Sums of squares for the cluster–Ising chain

Each site n ∈ ℤ has a spin ½, with Pauli matrices Xₙ, Yₙ, Zₙ, and

H = Σₙ [−XₙZₙ₊₁Xₙ₊₂ + 0.25 YₙYₙ₊₁].

Bound the ground-state energy per site, e, by writing H as a constant plus squares.

Bounds are rounded outwards (lower ones down, upper ones up). Gaps come from the printed numbers, unless stated otherwise.

Term by term, e ≥ −1.25. Anticommuting terms do better: (−X₁Z₂X₃ + 0.25Y₃Y₄)² = 1.0625, so e ≥ −√1.0625 ≥ −1.031.

A square A†A has a nonnegative mean, and a Pauli string's lies in [−1, 1]. Write ≃ for equality once summed over translates.
A = 4 + Y₃Y₄ − 4X₁Z₂X₃ has A†A = 33 + 8Y₃Y₄ − 32X₁Z₂X₃ ≃ 33 + 8Y₁Y₂ − 32X₁Z₂X₃.
The summand of H is then ≃ 0.03125 A†A − 1.03125, so e ≥ −1.03125. That does no better than the anticommuting sets.

Matrix-product states of bond dimension χ give e ≤ −0.99999 (χ = 2), −1.01562 (χ = 4) and −1.01568 (χ = 8 to 32). The best product state found has −0.50000, which puts the correlation energy at about 0.51568. Gaps to −1.01568 below are fractions of that.

A semidefinite program finds the best squares built from all strings, of limited length, in a window of sites, with leftover terms of H bounded by their size:

most factors | most sites spanned | window | strings | e ≥ | gap | time
1 | 1 | 4 | 13 | −1.25 | 45% | 0.01 s
1 | 1 | 12 | 37 | −1.25 | 45% | 0.01 s
2 | 2 | 4 | 40 | −1.031 | 3.0% | 0.02 s
2 | 2 | 10 | 112 | −1.031 | 3.0% | 0.03 s
2 | 3 | 6 | 100 | −1.031 | 3.0% | 0.03 s
3 | 3 | 4 | 112 | −1.031 | 3.0% | 0.02 s
3 | 3 | 6 | 208 | −1.031 | 3.0% | 0.08 s
2 | 3 | 10 | 184 | −1.0235 | 1.5% | 0.07 s
3 | 3 | 8 | 304 | −1.0177 | 0.39% | 0.2 s
3 | 3 | 12 | 496 | −1.01643 | 0.15% | 1 s
3 | 4 | 6 | 397 | −1.031 | 3.0% | 0.2 s
4 | 4 | 6 | 640 | −1.031 | 3.0% | 0.9 s
4 | 4 | 8 | 1024 | −1.0176 | 0.37% | 10 s

So −1.01643 ≤ e ≤ −1.01568. The lower bound comes from the row (3, 3, 12), by a separate certificate that is not printed. The row (3, 3, 8) falls from −1.0177 to −1.0179 when the squares may not use YₙZₙ₊₁Yₙ₊₂ anywhere, −1.0178 without Zₙ, −1.0178 without XₙXₙ₊₁, −1.0178 without YₙZₙ₊₁Xₙ₊₂ and −1.0178 without XₙZₙ₊₁Yₙ₊₂. Dropping XₙYₙ₊₁ or YₙXₙ₊₁ alone widens its unrounded gap by under 3%. Strings that it uses less were not tested.

uncertified mean | best row's optimum | trial state
XₙZₙ₊₁Xₙ₊₂ | 0.982 | 0.984
YₙYₙ₊₁ | −0.139 | −0.126